The 1sσ level of He⁺ beside an antiproton at R = 6 bohr

An electron in ℝ³ has H = −½Δ − 2/r_A + 1/r_B in atomic units, with A and B fixed 6 apart. In ξ = (r_A+r_B)/6 and η = (r_B−r_A)/6, 1sσ has axial angular momentum m = 0, no node in ξ and no node in η. We enclose the 1sσ eigenvalue E.

Bounds are rounded outwards (lower ones down, upper ones up). Gaps and percentages come from the printed numbers, unless stated otherwise.

At R = 0 the level is the 1s state of charge 1, at −1/2. At large R, 1sσ becomes A's n = 1 parabolic state with n₁ = 0, n₂ = 0, at −2. The multipole series −2 + 1/R estimates −1.83333, without proof.

With E = −(1/18)p², 2r_Ar_B(H−E) splits into
X = −∂(ξ²−1)∂ + p²(ξ²−1) − 6ξ on ξ > 1 and Y = −∂(1−η²)∂ + p²(1−η²) − 18η on |η| < 1.
Let α be X's lowest eigenvalue, and β Y's lowest. Both grow with p, and they cancel at the p of 1sσ. So any p and λ with α ≥ λ ≥ −β prove E ≥ −(1/18)p², and the reverse inequalities prove the reverse.

For a lower bound take p = 5.77 and λ = 6, and put ν = 6/2p = 300/577 and x = 11.54(ξ−1). Expand in Laguerre functions, f = e^(−x/2) Σ cₖLₖ(x). X is the diagonal 23.08(k+1/2) − ν(ν−1) − 6, plus D†D with D = x d/dx + x/2 + 277/577. D†D is a sum of squares that link neighbouring k. Dropping the squares that reach k ≥ 2 can only lower X − 6. It leaves a diagonal tail ≥ 45.9 and this form, exact in the proof and rounded here:
−0.2104c₀² + 22.87c₁² + (−0.4801c₀ + c₁)².
Gaussian elimination, here and below on the exact form, gives the pivots 0.0201 (c₀), 12.4 (c₁). Each negative one counts an eigenvalue under λ, and with no negative pivot, α ≥ 6.

On series Σ (2l+1)uₗPₗ(η) of Legendre polynomials, Y + 6 has the form Σ [(2l+1)(l²+l−12)uₗ² + 18(l+1)(uₗ−uₗ₊₁)² + 33.2929(l+1)(l+2)(uₗ−uₗ₊₂)²/(2l+3)]. Dropping the squares that reach l ≥ 8 leaves a tail ≥ 60 and this symmetric 8×8 band matrix:
l | diagonal | to l+1 | to l+2 | pivot
0 | 28.20 | −18 | −22.20 | 28.2
1 | 63.95 | −36 | −39.95 | 52.5
2 | 139.3 | −54 | −57.07 | 73.8
3 | 239.9 | −72 | −73.98 | 94.3
4 | 381.9 | −90 | −90.80 | 120
5 | 577.5 | −108 | −107.6 | 178
6 | 714.8 | −126 | – | 264
7 | 893.6 | – | – | 525
With no negative pivot, β ≥ −6 and E ≥ −(1/18)(5.77)² ≥ −1.850.

For an upper bound keep every square, but set the coefficients with k ≥ 2 or l ≥ 8 to zero, which can only raise α and β. At p = 5.73, λ = 5.95 and ν = 100/191, X − 5.95 gives
−0.2406c₀² + 22.68c₁² + (−0.4764c₀ + c₁)² + (−1.476c₁)²,
which is about −0.014 at (c₀, c₁) = (1, 0), so α < 5.95. Y + 5.95 gives Σ [(2l+1)(l²+l−12.05)uₗ² + 18(l+1)(uₗ−uₗ₊₁)² + 32.8329(l+1)(l+2)(uₗ−uₗ₊₂)²/(2l+3)], which is about −19 at (u₀, u₁, u₂, u₃, u₄, u₅, u₆, u₇) = (37, 31, 22, 13, 7, 3, 1, 0). So β < −5.95 and E < −1.824.

Keeping N Laguerre and L Legendre terms, and tuning p, gives these bounds on E. The spreads are the distances between the two bounds on α, and on β, at the true p.
N | L | α spread | β spread | lower | upper | gap/(−E) | time
0 | 0 | – | – | −7.88 | none | – | 6 ms
2 | 2 | 0.0008 | 24 | −6.62 | −0.79 | 318% | 7 ms
2 | 4 | 0.0008 | 7 | −3.73 | −1.57 | 118% | 7 ms
2 | 6 | 0.0008 | 0.9 | −2.00 | −1.81 | 10% | 8 ms
2 | 8 | 0.0008 | 0.03 | −1.8384 | −1.8328 | 0.31% | 6 ms
2 | 10 | 0.0008 | 0.0004 | −1.83364 | −1.83342 | 0.012% | 8 ms
3 | 12 | 7×10⁻⁶ | 3×10⁻⁶ | −1.8334452 | −1.8334436 | 8.7×10⁻⁵% | 8 ms
4 | 14 | 9×10⁻⁸ | 1×10⁻⁸ | −1.833443748 | −1.833443730 | 9.8×10⁻⁷% | 8 ms
The first row, with no squares, solves 2p + 3/p − 9/p² = 24. With long cuts but one whole group of squares omitted, the bound is −4.43 without p²(1−η²) (142% too low), −2.10 without 18(1−η) (15% too low) and −1.871 without D†D (2.0% too low). The estimate −1.83333 was 0.0062% too high.

Uncertified, the eigenfunctions of X and Y for 1sσ have ⟨ξ⟩ = 1.084, ⟨ξ²⟩ = 1.182, ⟨η⟩ = 0.917 and ⟨η²⟩ = 0.848. So ⟨1/r_A⟩ = (1/3)(1.084 + 0.917)/(1.182 − 0.848) = 2.00, ⟨1/r_B⟩ = (1/3)(1.084 − 0.917)/(1.182 − 0.848) = 0.167. Their unrounded values give ⟨−½Δ⟩ = 2.00 and, by the virial theorem, dE/dR = −0.028.

Stretching the pair in 1sσ, cuts that reach a gap of 0.01% before rounding give:
R | p | N | L | E
3 | 2.7 | 3 | 8 | [−1.6686, −1.6684]
6 | 5.7 | 3 | 10 | [−1.8336, −1.8334]
10 | 9.7 | 2 | 13 | [−1.9001, −1.9000]
15 | 15 | 2 | 15 | [−1.9335, −1.9333]
25 | 25 | 2 | 19 | [−1.9601, −1.9599]
50 | 50 | 2 | 26 | [−1.9802, −1.9799]